A correlation in the three-state Potts ferromagnet in a field on the ruby lattice

The infinite ruby lattice has sites A to F in each cell (x,y). The bonds are A–B, A–C, A–D(−1,0), A–E(0,−1), B–C, B–D, B–F(0,−1), C–E, C–F(−1,0), D–E, D–F, E–F and their translates, where a bare letter means cell 0. Each site has a colour a, b or c. δᵢⱼ is 1 for equal colours, uᵢ is 1 for colour a, and both are otherwise 0. The Boltzmann weight has a factor (3/2)^δᵢⱼ for each bond and 3^uᵢ for each site. Bound ⟨δᵢⱼ⟩ on sites B and F(0,−1), averaged over the lattice's symmetries, in any periodic Gibbs state.

Bounds are rounded outwards (lower ones down, upper ones up), and the gaps between them come from the printed numbers.

Averaging over lattice symmetries and exchanging b and c keeps a state Gibbs. In a Gibbs state any finite set of free sites has Boltzmann probabilities given its boundary (the Dobrushin–Lanford–Ruelle equations), but the boundary's distribution is unknown. So any quantity's average lies between its least and greatest conditional mean, and terms that average to zero by symmetry may be added to it first. The tables give these conditional means, with one boundary state for each distinct row of means, and in each ⟨X⟩ is the wanted average.

Let site 0 = A be free, with the boundary 1 = B, 2 = C, 3 = D(−1,0), 4 = E(0,−1). Take X = (δ₀₃ + δ₀₄)/2, Y = u₀, V = (u₁ + u₂ + u₃ + u₄)/4 and W = (u₃ + u₄)/2. By symmetry ⟨Y⟩ = ⟨V⟩ and ⟨Y⟩ = ⟨W⟩.
boundary | odds a:b:c | X | Y | V | W | X + (9/8)(Y − V) + (9/16)(Y − W) | X + (9/16)(Y − V) + (5/31)(Y − W)
aaaa | 243:16:16 | 243/275 | 243/275 | 1 | 1 | 189/275 | 1363/1705
aaab | 81:12:8 | 93/202 | 81/101 | 3/4 | 1/2 | 0.689 | 0.538
aabb | 27:9:4 | 9/40 | 27/40 | 1/2 | 0 | 0.802 | 0.432
aabc | 9:2:2 | 2/13 | 9/13 | 1/2 | 0 | 0.760 | 0.374
abaa | 81:12:8 | 81/101 | 81/101 | 3/4 | 1 | 0.749 | 0.799
abab | 27:9:4 | 9/20 | 27/40 | 1/2 | 1/2 | 0.745 | 0.577
abac | 9:2:2 | 11/26 | 9/13 | 1/2 | 1/2 | 0.748 | 0.562
abbb | 36:27:8 | 27/71 | 36/71 | 1/4 | 0 | 0.955 | 0.607
abbc | 6:3:2 | 5/22 | 6/11 | 1/4 | 0 | 0.866 | 0.481
abcc | 6:2:3 | 3/11 | 6/11 | 1/4 | 0 | 0.912 | 0.527
bbaa | 27:9:4 | 27/40 | 27/40 | 1/2 | 1 | 0.689 | 0.721
bbab | 36:27:8 | 63/142 | 36/71 | 1/4 | 1/2 | 0.737 | 0.589
bbac | 6:3:2 | 4/11 | 6/11 | 1/4 | 1/2 | 0.722 | 0.537
bbbb | 48:81:16 | 81/145 | 48/145 | 0 | 0 | 1.117 | 0.798
bbbc | 8:9:4 | 13/42 | 8/21 | 0 | 0 | 0.952 | 0.585
bbcc | 4:3:3 | 3/10 | 2/5 | 0 | 0 | 0.975 | 0.590
bcaa | 9:2:2 | 9/13 | 9/13 | 1/2 | 1 | 0.736 | 0.751
bcab | 6:3:2 | 9/22 | 6/11 | 1/4 | 1/2 | 0.767 | 0.583
bcbb | 8:9:4 | 3/7 | 8/21 | 0 | 0 | 1.071 | 0.704
X + (9/8)(Y − V) + (9/16)(Y − W) is least at aaaa, so ⟨X⟩ ≥ 189/275. X + (9/16)(Y − V) + (5/31)(Y − W) is greatest at aaaa, so ⟨X⟩ ≤ 1363/1705.

Let sites 0 = A, 1 = B and 2 = C be free, with the boundary 3 = D(−1,0), 4 = E(0,−1), 5 = D, 6 = F(0,−1), 7 = E, 8 = F(−1,0). Take X = (δ₀₃ + δ₀₄ + δ₁₅ + δ₁₆ + δ₂₇ + δ₂₈)/6, Y = (u₀ + u₁ + u₂)/3 and V = (u₃ + u₄ + u₅ + u₆ + u₇ + u₈)/6. By symmetry ⟨Y⟩ = ⟨V⟩.
boundary | X | Y | V | X + (11/10)(Y − V) | X + (10/13)(Y − V)
aaaaaa | 3327/3871 | 3327/3871 | 1 | 1949/2765 | 0.7514
aaaaab | 0.7178 | 0.8219 | 5/6 | 0.705 | 0.709
aaaabb | 0.6440 | 0.7663 | 2/3 | 0.754 | 0.721
aaaabc | 0.6181 | 0.7737 | 2/3 | 0.736 | 0.700
aaabab | 0.5806 | 0.7806 | 2/3 | 0.706 | 0.668
aaabac | 0.580 | 0.781 | 2/3 | 0.706 | 0.668
aaabbb | 0.516 | 0.720 | 1/2 | 0.758 | 0.685
aaabbc | 0.487 | 0.729 | 1/2 | 0.739 | 0.663
aaabcc | 0.5122 | 0.7226 | 1/2 | 0.757 | 0.683
aabbbb | 0.468 | 0.655 | 1/3 | 0.822 | 0.715
aabbbc | 0.432 | 0.666 | 1/3 | 0.798 | 0.688
aabbcc | 0.455 | 0.661 | 1/3 | 0.815 | 0.707
aabcbc | 0.402 | 0.674 | 1/3 | 0.777 | 0.664
ababab | 0.449 | 391/532 | 1/2 | 0.707 | 0.630
ababac | 0.4467 | 0.7369 | 1/2 | 0.707 | 0.629
ababbb | 0.395 | 0.670 | 1/3 | 0.765 | 0.654
ababbc | 0.3617 | 0.6805 | 1/3 | 0.744 | 0.629
ababcc | 121/313 | 0.675 | 1/3 | 0.762 | 0.649
abacbb | 0.3894 | 0.6733 | 1/3 | 0.763 | 0.651
abacbc | 0.3602 | 0.6816 | 1/3 | 0.743 | 0.628
abbbbb | 0.3608 | 0.5989 | 1/6 | 0.836 | 0.693
abbbbc | 0.319 | 308/503 | 1/6 | 0.809 | 0.662
abbbcc | 0.3406 | 0.6085 | 1/6 | 0.827 | 0.680
abbcbc | 0.285 | 0.622 | 1/6 | 0.786 | 0.635
abbccc | 0.314 | 0.615 | 1/6 | 0.807 | 0.659
abcccc | 0.350 | 0.605 | 1/6 | 0.832 | 0.687
bbbbbb | 0.349 | 0.523 | 0 | 0.924 | 0.751
bbbbbc | 0.2964 | 0.5394 | 0 | 0.890 | 0.711
bbbbcc | 0.3136 | 0.5377 | 0 | 0.905 | 0.727
bbbcbc | 0.2534 | 0.5520 | 0 | 0.861 | 0.678
bbbccc | 0.2790 | 0.5467 | 0 | 0.880 | 0.700
bcbcbc | 191/870 | 244/435 | 0 | 0.837 | 0.651
X + (11/10)(Y − V) is least at aaaaaa, so ⟨X⟩ ≥ 1949/2765. X + (10/13)(Y − V) is greatest at aaaaaa, so ⟨X⟩ ≤ 0.7514.

Using every such identity gives a linear program for the boundary states' probabilities. Each row below adds one set of free sites, which replaces any that it contains. Gaps are relative to |⟨δᵢⱼ⟩ − 1/3|, the distance from random states, which is 0.378 at the last row's midpoint.
region added | unknowns | ⟨δᵢⱼ⟩ ≥ | ⟨δᵢⱼ⟩ ≤ | gap | time
each single site | 25 | 0.704 | 0.774 | 19% | 0.01 s
A, B | 70 | 0.705 | 0.738 | 8.7% | 0.01 s
D(−1,0), A | 266 | 0.7087 | 0.7176 | 2.4% | 0.07 s
E(0,−1), A, B | 365 | 0.7089 | 0.7152 | 1.7% | 0.2 s
A, B, C | 441 | 0.7089 | 0.7152 | 1.7% | 0.3 s
E(0,−1), F(0,−1), A, B | 192 | 0.7089 | 0.7152 | 1.7% | 0.07 s
D(−1,0), F(−1,0), A, B, C | 574 | 0.7094 | 0.7126 | 0.85% | 1 s

In row 5, the range is [0.4118, 0.7783] from one region and its own symmetries alone, [0.6862, 0.7173] with identities between single sites and [0.7089, 0.7152] with those between pairs. The largest shifts, in total variation, that each neighbour alone can cause in a site's distribution sum to as much as 4×0.1783 ≈ 0.713, so Dobrushin's criterion proves the Gibbs state unique. With the weight (3/2)^(δᵢⱼ) changed to w^(δᵢⱼ), row 5 gives [0.5110, 0.5136] at w = 8/7, [0.5687, 0.5744] at w = 5/4, [0.8933, 0.8952] at w = 2 and [0.9805, 0.9812] at w = 3.